Bazley's bounds for a two-electron quantum dot, with truncated Coulomb repulsion

Two electrons in ℝ² have H = ½(p₁² + p₂² + r₁² + r₂²) + V in oscillator units, with V = 1/(1 + r) at distance r. E is the lowest level with relative angular momentum 2 (a singlet) and an unexcited centre of mass.

Bounds are rounded outwards (lower ones down, upper ones up). Gaps come from the printed numbers.

Write the state as f(r) times the free r² exp(−r²/4). On f, H = 4 + K + V, and means ⟨…⟩ have the weight r⁵ exp(−r²/2). Here Krᵏ = k rᵏ − k(k + 4) rᵏ⁻², so Kr² = −12 + 2r² and Kr⁴ = −32r² + 4r⁴. ⟨Krᵏ⟩ = 0 and ⟨r⟩ = μ = (15/8)√(π/2) ≈ 2.349964 give ⟨r²⟩ = 6, ⟨r³⟩ = 7μ, ⟨r⁴⟩ = 48, ⟨r⁵⟩ = 63μ, ⟨r⁶⟩ = 480, ⟨r⁷⟩ = 693μ, ⟨r⁸⟩ = 5760 and ⟨r⁹⟩ = 9009μ.

K has eigenfunctions f₀ = 1, f₁ = 1 − (1/6)r² and f₂ = 1 − (1/3)r² + (1/48)r⁴, at 0, 2 and 4, and ⟨f₁²⟩ = ⟨1 − (1/3)r² + (1/36)r⁴⟩ = 1 − 2 + 4/3 = 1/3 and ⟨f₂²⟩ = ⟨1 − (2/3)r² + (11/72)r⁴ − (1/72)r⁶ + (1/2304)r⁸⟩ = 1 − 4 + 22/3 − 20/3 + 5/2 = 1/6. If P projects on the first n, Schwarz's inequality gives Bazley's V ≥ P(PV⁻¹P)⁻¹P. K plus this smaller operator is an n × n matrix with all other levels untouched, so its levels are lower bounds. V⁻¹ = 1 + r needs
⟨f₀|1 + r|f₀⟩ = ⟨1 + r⟩ = 1 + μ
⟨f₀|1 + r|f₁⟩ = ⟨1 + r − (1/6)r² − (1/6)r³⟩ = 1 + μ − 1 − (7/6)μ = −(1/6)μ
⟨f₁|1 + r|f₁⟩ = ⟨1 + r − (1/3)r² − (1/3)r³ + (1/36)r⁴ + (1/36)r⁵⟩ = 1/3 + (5/12)μ
⟨f₀|1 + r|f₂⟩ = ⟨1 + r − (1/3)r² − (1/3)r³ + (1/48)r⁴ + (1/48)r⁵⟩ = −(1/48)μ
⟨f₁|1 + r|f₂⟩ = ⟨1 + r − (1/2)r² − (1/2)r³ + (11/144)r⁴ + (11/144)r⁵ − (1/288)r⁶ − (1/288)r⁷⟩ = −(3/32)μ
⟨f₂|1 + r|f₂⟩ = ⟨1 + r − (2/3)r² − (2/3)r³ + (11/72)r⁴ + (11/72)r⁵ − (1/72)r⁶ − (1/72)r⁷ + (1/2304)r⁸ + (1/2304)r⁹⟩ = 1/6 + (187/768)μ.
Normalized, V⁻¹ ≈ [[3.350, −0.6784, −0.1199], [−0.6784, 3.937, −0.9347], [−0.1199, −0.9347, 4.433]], which is inverted before rounding.
n = 1 gives the level 1/(1 + μ) ≈ 0.299 < 2, so E − 4 ≥ 0.298.
For n = 2, inverting and adding K gives [[0.309, 0.053], [0.053, 2.263]], with lowest eigenvalue 1.286 − √(0.977² + 0.053²) ≈ 0.308 < 4, so E − 4 ≥ 0.307.
For n = 3, inverting and adding K gives [[0.311, 0.059, 0.021], [0.059, 2.278, 0.060], [0.021, 0.060, 4.239]], with lowest eigenvalue 0.309 < 6, so E − 4 ≥ 0.309.

Rayleigh–Ritz in the same functions gives upper bounds. Here are the bounds on E − 4, with gaps relative to V's shift of this level, about 0.310.
n | lower | upper | gap
1 | 0.298 | 0.312 | 4.5%
2 | 0.3078 | 0.3102 | 0.77%
4 | 0.30966 | 0.30998 | 0.10%
8 | 0.309926 | 0.309959 | 0.011%
16 | 0.3099552 | 0.3099581 | 0.00094%
32 | 0.30995783 | 0.30995805 | 7.1×10⁻⁵%
Inner projections and Rayleigh–Ritz on 8 powers of r, odd ones included (30 ms), give 0.309957972 ≤ E − 4 ≤ 0.309958047. Altogether 4.309957972 ≤ E ≤ 4.309958047.